Ten spins with all-to-all anisotropic exchange: bounds from sums of squares

Ten spins ½ in a fully symmetric state have antiferromagnetic couplings along x and ferromagnetic ones along y, in a field (0, 0, 20). On the 11 states of S = 5, with [S_x, S_y] = iS_z,
H = 2 S_x² − 2 S_y² − 20 S_z.
Bound the lowest eigenvalue E.

Bounds are rounded outwards (lower ones down, upper ones up). Gaps and percentages come from the printed numbers, unless stated otherwise.

A coherent state along the unit vector n has ⟨S_x²⟩ = 22.5 n_x² + 2.5, so ⟨H⟩ = 45 n_x² − 45 n_y² − 100 n_z. At n = (0, 0, 1), E ≤ −100.00. At the unrounded minimum the curvatures of ⟨H⟩/S are 2.000 and 38.00, so harmonic fluctuations would lower its −100.000 by (√38.00 − √2.000)²/4, to −105.641 (uncertified). With m the projection on the unrounded best n, the states m = 4 and 3 lie 20.0 and 40.0 above m = 5, and |⟨5|H|3⟩| ≈ 13.4. Mixing m ≥ 3 gives E ≤ −104.083, m ≥ 1 gives E ≤ −104.871 and m ≥ −3 gives E ≤ −104.959.

Berezin–Lieb. H is an integral over coherent-state projectors, which resolve the identity, of a function found by S_x → 6 n_x and S_x² → 6·6.5 n_x² − 3. So E is at least that function's minimum on the sphere. The function is 78 n_x² − 78 n_y² − 120 n_z. Adding 78 (n² − 1) and completing squares, E ≥ −78 − 60²/78 ≥ −124.16.

Real squares. Adding 2 times the Casimir S_x² + S_y² + S_z² = 30 gives H + 60 = 4 S_x² + 2 S_z² − 20 S_z. Completing each square, E ≥ −60 − 10²/2 ≥ −110.00. Equality would need the sharp values S_x = 0 and S_z = 5, against ΔS_x ΔS_y ≥ |⟨S_z⟩|/2 = 2.5.

Complex squares are positive too, and bring in the commutators:
A = 4.2 S_x + 0.9 iS_y, A†A = 17.64 S_x² + 0.81 S_y² − 3.78 S_z,
B = 2.2 S_z − 9.55, B†B = 4.84 S_z² − 42.02 S_z + 91.2025.
With 2.2 times the Casimir,
H + 66 = 4.2 S_x² + 0.2 S_y² + 2.2 S_z² − 20 S_z = A†A/4.2 + B†B/2.2 + r S_y² − 9.55²/2.2,
where r = 0.2 − 0.9²/4.2 ≈ 0.0071 > 0. So E ≥ −66 − 9.55²/2.2 ≥ −107.46.

Diagonalization gives E ≤ −104.95997, which is about 4.96 below the best coherent state's −100.000. Gaps are shares of that 4.96. The ground state's unrounded moments give ⟨A†A/4.2⟩ ≈ 0.77, ⟨B†B/2.2⟩ ≈ 1.7 and ⟨r S_y²⟩ ≈ 0.045. The harmonic estimate is too low by 14%. The best sums of squares of polynomials of degree d in the spin give these bounds, beside the (uncertified) moments of their dual solutions. Each row has its own certificate, which isn't printed, so d = 1 can beat the rounded squares above.
d | operators | E ≥ | gap | ⟨S_x²⟩ | ⟨S_y²⟩ | ⟨S_z²⟩ | ⟨S_z⟩ | time
1 | 4 | −107.37817 | 49% | 0.46 | 10.40 | 19.14 | 4.37 | 20 ms
2 | 9 | −104.96136 | 0.028% | 0.90 | 6.34 | 22.76 | 4.70 | 50 ms
3 | 16 | −104.95998 | 0.00020% | 0.90 | 6.33 | 22.77 | 4.70 | 0.1 s
exact | – | −104.95998 | – | 0.90 | 6.33 | 22.77 | 4.70 | –

For other spins, with the linear terms multiplied by S/5, the energy, that scale and each method's gap are below. The row S = 5 uses the figures above, and the others unrounded ones.
S | E ≤ | scale | Berezin–Lieb | real squares | d = 1 | d = 2
5/2 | −26.97 | 1.97 | 606% | 153% | 83% | ≤0.01%
5 | −104.95 | 4.96 | 387% | 102% | 49% | 0.028%
10 | −411.66 | 11.7 | 280% | 71% | 31% | 0.045%
20 | −1626.30 | 26.3 | 221% | 52% | 21% | 0.055%